Ground state of 33 particles with the Riesz repulsion 1/r² in a 2D harmonic trap

33 identical classical particles move in 2 dimensions, each with the energy U = ρ²/2 at distance ρ from the centre. Each of the 528 pairs adds v = 1/r², with r the straight-line distance. Enclose the lowest energy E₀ over all configurations.

Bounds are rounded outwards (lower ones down, upper ones up). Gaps come from the printed bounds, and shares of the gap are rounded so that they add up.

The tangent in r² at r = 2.86 gives v ≥ 0.24451 − 0.014947r² (rounded outwards). As Σ_pairs r² ≤ 33 Σρ², each particle is left with U − 0.493251ρ² ≥ 0, and E₀ ≥ 129.1. A regular 33-gon at ρ = 3.09 has the distances 0.587, 1.17, 1.741, 2.297, 2.832, 3.341, 3.82, 4.265, 4.671, 5.034, 5.352, 5.622, 5.84, 6.006, 6.117, 6.173. Unrounded, they give v = 2.90, 0.731, 0.330, 0.190, 0.125, 0.0896, 0.0685, 0.0550, 0.0458, 0.0395, 0.0349, 0.0316, 0.0293, 0.0277, 0.0267, 0.0262, with U = 4.7741, so E₀ ≤ 315.

The best of 600 numerical descents (one mirror line), with its particles grouped by ρ, and with distances and energies from the unrounded positions:
particles | ρ | azimuths φ (°) | nearest r | ΣU | Σv within
1 | 0.01 | 180 | 1.077 | 5×10⁻⁵ | 0
6 | 1.09 to 1.1 | 0 58 118 180 242 302 | 1.06 to 1.08 | 3.573 | 7.361
11 | 1.96 to 2.18 | 18 50 84 116 149 180 211 244 276 310 342 | 1.06 to 1.14 | 23.601 | 12.735
15 | 3.08 to 3.29 | 0 24 48 71 96 120 143 167 193 217 240 264 289 312 336 | 1.14 to 1.29 | 75.661 | 13.836
Pairs between rows add 5.037 (1 with 2), 2.581 (1 with 3), 1.490 (1 with 4), 21.239 (2 with 3), 10.141 (2 with 4), 28.414 (3 with 4). The total, verified and rounded up, gives E₀ ≤ 205.670.

Let K(x, x′) = Σ_m K_m(ρ, ρ′) cos m(φ − φ′). If each K_m is a positive semidefinite form in a few functions of ρ, then Σ_ij K, with i = j included, is a sum of squares. Subtracting it and sharing the one-body terms among the pairs gives E₀ ≥ 528 min [v − 2K(x, x′) + W(x) + W(x′)] with W = [U − K(x, x)]/32. With functions adapted to the trial configuration above, a semidefinite program picks K at sampled positions, and the minimum is then bounded rigorously on small cells, and far out by the growth of U. Its dual, the relaxed optimum, is a pair distribution that no configuration need have. The table gives its (uncertified) particle count and mean ρ in zones cut midway between the rows above. Gaps are relative to 33a|v′(a)| = 50.8, with a = 1.14 the median nearest distance.
functions for m = 0, 1, … | relaxed optimum | lower bound | gap | seconds
4 2 2 1 1 1 | 2.94 at 0.38, 2.44 at 0.96, 21.44 at 2.08, 6.18 at 3.18 | 173.7 | 63% | 7.6
5 3 3 3 2 2 1 1 1 | 0.58 at 0.43, 6.2 at 0.98, 9.75 at 1.91, 16.47 at 2.93 | 192.0 | 27% | 7.4
7 5 5 4 4 3 3 2 2 2 1 1 1 | 0.75 at 0.3, 5.5 at 1.03, 11.53 at 1.98, 15.22 at 3.11 | 202.75 | 5.7% | 8.2
9 7 7 6 6 6 5 5 4 4 3 3 3 2 2 2 1 1 1 | 0.99 at 0.02, 6.22 at 1.12, 11.03 at 2.09, 14.76 at 3.17 | 205.051 | 1.2% | 29
11 9 9 8 8 8 7 7 6 6 5 5 4 4 4 3 3 3 2 2 2 1 1 1 1 | 1 at 0.03, 5.95 at 1.1, 11.38 at 2.09, 14.67 at 3.18 | 205.212 | 0.90% | 55

A harmonic costs nothing on a thin ring where its own sum vanishes. On the trial's largest row, the unrounded angles give Σ_ij cos m(φ − φ′) = 0.005, 0.005, 0.01, 0.07, 0.02, 0.02, 0.004, 0.01, 0.06, 0.1, 0.46, 0.08, 0.14, 0.75 for m = 1 to 14. Of the best kernel's gap of 0.458 (with shares from unrounded values), 14% is the trial's Σ_ij K, led by m = 15 (3%). Passing from sampled positions to whole cells loses 62%, and the rest is pairs above the minimum.

The number n of particles with ρ < 2.625 is 18 in the trial and 18.33 in the best kernel's relaxed optimum. Once n is fixed, pairs with two, one or no particles there can have separate minima. For n = 18 a new kernel gives 153 × 0.387828 + 270 × 0.389062 + 105 × 0.3896 ≥ 205.292. One more kernel is made for n = 0 to 17 together and one for n = 19 to 33 together (128 s in all), and each n takes the best bound from any kernel, the earlier ones included:
n | E, at least
0 to 14 | 205.689
15 | 205.588
16 | 205.486
17 | 205.384
18 | 205.292
19 | 205.305
20 | 205.357
21 | 205.409
22 | 205.462
23 | 205.516
24 | 205.569
25 | 205.623
26 to 33 | 205.678
Bounds above 205.670 rule out all but n = 15 to 25 for a ground state. In all, 205.292 ≤ E₀ ≤ 205.670, a gap of 0.74% against the tangent's 151%.